Ground-state phase diagram of the hard-core lattice gas on the layered tetragonal lattice

The infinite layered tetragonal lattice consists of the integer points (x, y, z), with metric R² = 2x² + 2y² + 3z². Each site has an occupation n = 0 or 1, and H = Σ V nᵢnⱼ − Σ μ nᵢ, counting each pair once, with couplings labelled by symmetry class. No two particles may form a pair of class 1, 2, 3 or 4.

class | R² | example | pairs per site
1 | 2 | (0,0,0) to (1,0,0) | 2
2 | 3 | (0,0,0) to (0,0,1) | 1
3 | 4 | (0,0,0) to (1,1,0) | 2
4 | 5 | (0,0,0) to (1,0,1) | 4
5 | 7 | (0,0,0) to (1,1,1) | 4
6 | 8 | (0,0,0) to (2,0,0) | 2
7 | 10 | (0,0,0) to (2,1,0) | 4

Bound the ground-state energy per site, E₀, for all real V₅, V₆, V₇ and μ.

With spatial averages θ = ⟨n⟩ and P = ⟨nᵢnⱼ⟩, the energy per site is E = −μθ + 4V₅P₅ + 2V₆P₆ + 4V₇P₇. An inequality that holds in every state of a small cluster can be averaged over all the cluster's symmetry images. That makes it a linear constraint on these moments in any configuration, periodic or not. Below, a, b, c, … are the values on a cluster's sites, in order, and brackets give the classes of their pairs.

On the right triangle a (0,0,0), b (2,0,0), c (0,1,0) [ac excluded; ab in class 6; bc in 7], the integer N = a−b+c has ⟨N⟩ = θ and ⟨N²⟩ = 3θ − 2P₆ − 2P₇, so N(N−1) ≥ 0 gives L₁ = θ − P₆ − P₇ ≥ 0.
On the triangle a (0,0,0), b (2,0,0), c (1,1,1) [ac, bc in 5; ab in 6], (a+b−c)(a+b−c−1) ≥ 0 gives L₂ = θ − 2P₅ + P₆ ≥ 0.
On the tetrahedron a (−1,−1,0), b (1,0,0), c (0,1,0), d (0,0,1) [bc, bd, cd excluded; ad in 5; ab, ac in 7], N = b+c+d−a has ⟨N⟩ = 2θ and ⟨N²⟩ = 4θ − 2P₅ − 4P₇, so N(N−1) ≥ 0 gives L₃ = θ − P₅ − 2P₇ ≥ 0.
On a (0,0,0), b (1,0,0), c (0,1,0), d (1,1,0), e (0,0,1), f (1,0,1), g (0,1,1), k (1,1,1) [ab, ac, ad, ae, af, ag, bc, bd, be, bf, bk, cd, ce, cg, ck, df, dg, dk, ef, eg, ek, fg, fk, gk excluded; ak, bg, cf, de in 5], N = a+b+c+d+e+f+g+k has ⟨N⟩ = 8θ and ⟨N²⟩ = 8θ + 8P₅, so (N−1)(N−2) ≥ 0 gives L₄ = 1 − 8θ + 4P₅ ≥ 0.
On a (0,−1,0), b (1,−1,0), c (−1,0,0), d (0,0,0), e (1,0,0), f (2,0,0), g (−1,1,0), k (0,1,0), l (1,1,0), m (2,1,0), o (0,2,0), p (1,2,0), add these lines, whose means follow the arrows:
  −(a + b + c + f + g + m + o + p) − 2(d + e + k + l) → −16θ
  ak + bl + ce + df + do + ep + gl + km → 8P₆
  af + ag + al + bc + bk + bm + cl + co + dm + dp + eg + eo + fk + fp + gp + mo → 16P₇
Over 79 allowed states the least sum is −2, so L₅ = 1 − 8θ + 4P₆ + 8P₇ ≥ 0.
On a (0,0,0), b (1,0,0), c (2,0,0), d (0,1,0), e (1,1,0), f (2,1,0), g (0,2,0), k (1,2,0), l (2,2,0), m (0,0,1), o (1,0,1), p (2,0,1), r (0,1,1), s (1,1,1), t (2,1,1), u (1,2,1), add:
  m + p − (d + e + f + o + r + s + t + u) → −6θ
  do + du + fo + fu + kr + kt − (em + ep) → 4P₅
  ac + df + gl + ou + rt − bk → 4P₆
  −(ak + bg + bl + ck + mt + mu + pr + pu) → −8P₇
  dt + fr − (gm + lp) → 0, in a further class 8, with R² = 11
  gt + lr − (km + kp) → 0, in a further class 10, with R² = 13
Over 144 allowed states the least sum is −1, so L₆ = 1 − 6θ + 4P₅ + 4P₆ − 8P₇ ≥ 0.

These, with the obvious P₅ ≥ 0, P₆ ≥ 0 and P₇ ≥ 0, enclose a polytope with 9 vertices. As E is linear, its least value at a vertex bounds E₀ from below.

vertex | k with Lₖ = 0 | θ | P₅ | P₆ | P₇ | E
I | 1, 2, 3 | 0 | 0 | 0 | 0 | 0
II | 1, 2, 3, 4, 5 | 1/4 | 1/4 | 1/4 | 0 | (4V₅ + 2V₆ − μ)/4
III | 2, 3, 4, 5, 6 | 1/6 | 1/12 | 0 | 1/24 | (2V₅ + V₇ − μ)/6
IV | 2, 5 | 1/8 | 1/16 | 0 | 0 | (2V₅ − μ)/8
V | 1, 4 | 1/8 | 0 | 1/8 | 0 | (2V₆ − μ)/8
VI | 1, 3, 4, 6 | 1/8 | 0 | 1/16 | 1/16 | (V₆ + 2V₇ − μ)/8
VII | 4, 6 | 1/8 | 0 | 0 | 1/32 | (V₇ − μ)/8
VIII | 4, 5 | 1/8 | 0 | 0 | 0 | −μ/8
IX | 3, 6 | 1/10 | 0 | 0 | 1/20 | (2V₇ − μ)/10

Periodic structures realize these:
I: the empty lattice.
II: particles only at (0,0,0), with periods (1,1,1), (1,−1,1), (−1,1,1) (4-site cell, space group I4/mmm).
III: particles only where x + 2y + 3z ≡ 0 mod 6 (6-site cell, space group C2/m).
IV: particles only at (0,0,0), with periods (1,1,1), (1,1,−1), (2,−2,0) (8-site cell, space group Cmmm).
V: particles only at (0,0,0), with periods (2,0,0), (0,2,0), (1,1,2) (8-site cell, space group I4/mmm).
VI: particles only at (0,0,0), with periods (2,0,0), (1,2,0), (1,0,2) (8-site cell, space group Fmmm).
VII: particles only where 2x − y + 4z ≡ 0 mod 8 (8-site cell, space group C2/m).
VIII: particles only at (0,0,0), with periods (2,0,1), (0,2,1), (0,2,−1) (8-site cell, space group I4/mmm).
IX: particles only where 4x − 2y + 5z ≡ 0 mod 10 (10-site cell, space group P4/m).

As all 9 are realized, the bound is always exact. A realized vertex is a ground state wherever no adjacent vertex (in brackets) is lower, for example:
VII: 8V₅ + V₇ ≥ μ (III), V₆ + V₇ ≥ 0 (VI), V₇ ≤ 0 (VIII), 3V₇ + μ ≥ 0 (IX).
VIII: μ ≥ 0 (I), 8V₅ + 4V₆ ≥ μ (II), 8V₅ + 4V₇ ≥ μ (III), V₅ ≥ 0 (IV), V₆ ≥ 0 (V), V₇ ≥ 0 (VII).
IX: μ ≥ 2V₇ (I), 10V₅ ≥ V₇ + 2μ (III), 5V₆ + 2V₇ ≥ μ (VI), 3V₇ + μ ≤ 0 (VII).

The last table starts from the box in which each moment has its own range, and admits the Lₖ by cluster size. It counts the region's vertices and those that a structure realizes. The searches whose results were kept took 0.2 s, with candidate clusters and inequalities already listed.

inequalities | vertices | realized | relative volume
none | 16 | 1 | 39600
up to 3 sites | 7 | 1 | 3300
up to 4 sites | 8 | 1 | 1860
up to 8 sites | 8 | 6 | 1.05
up to 12 sites | 8 | 7 | 1.01
up to 16 sites | 9 | 9 | 1.00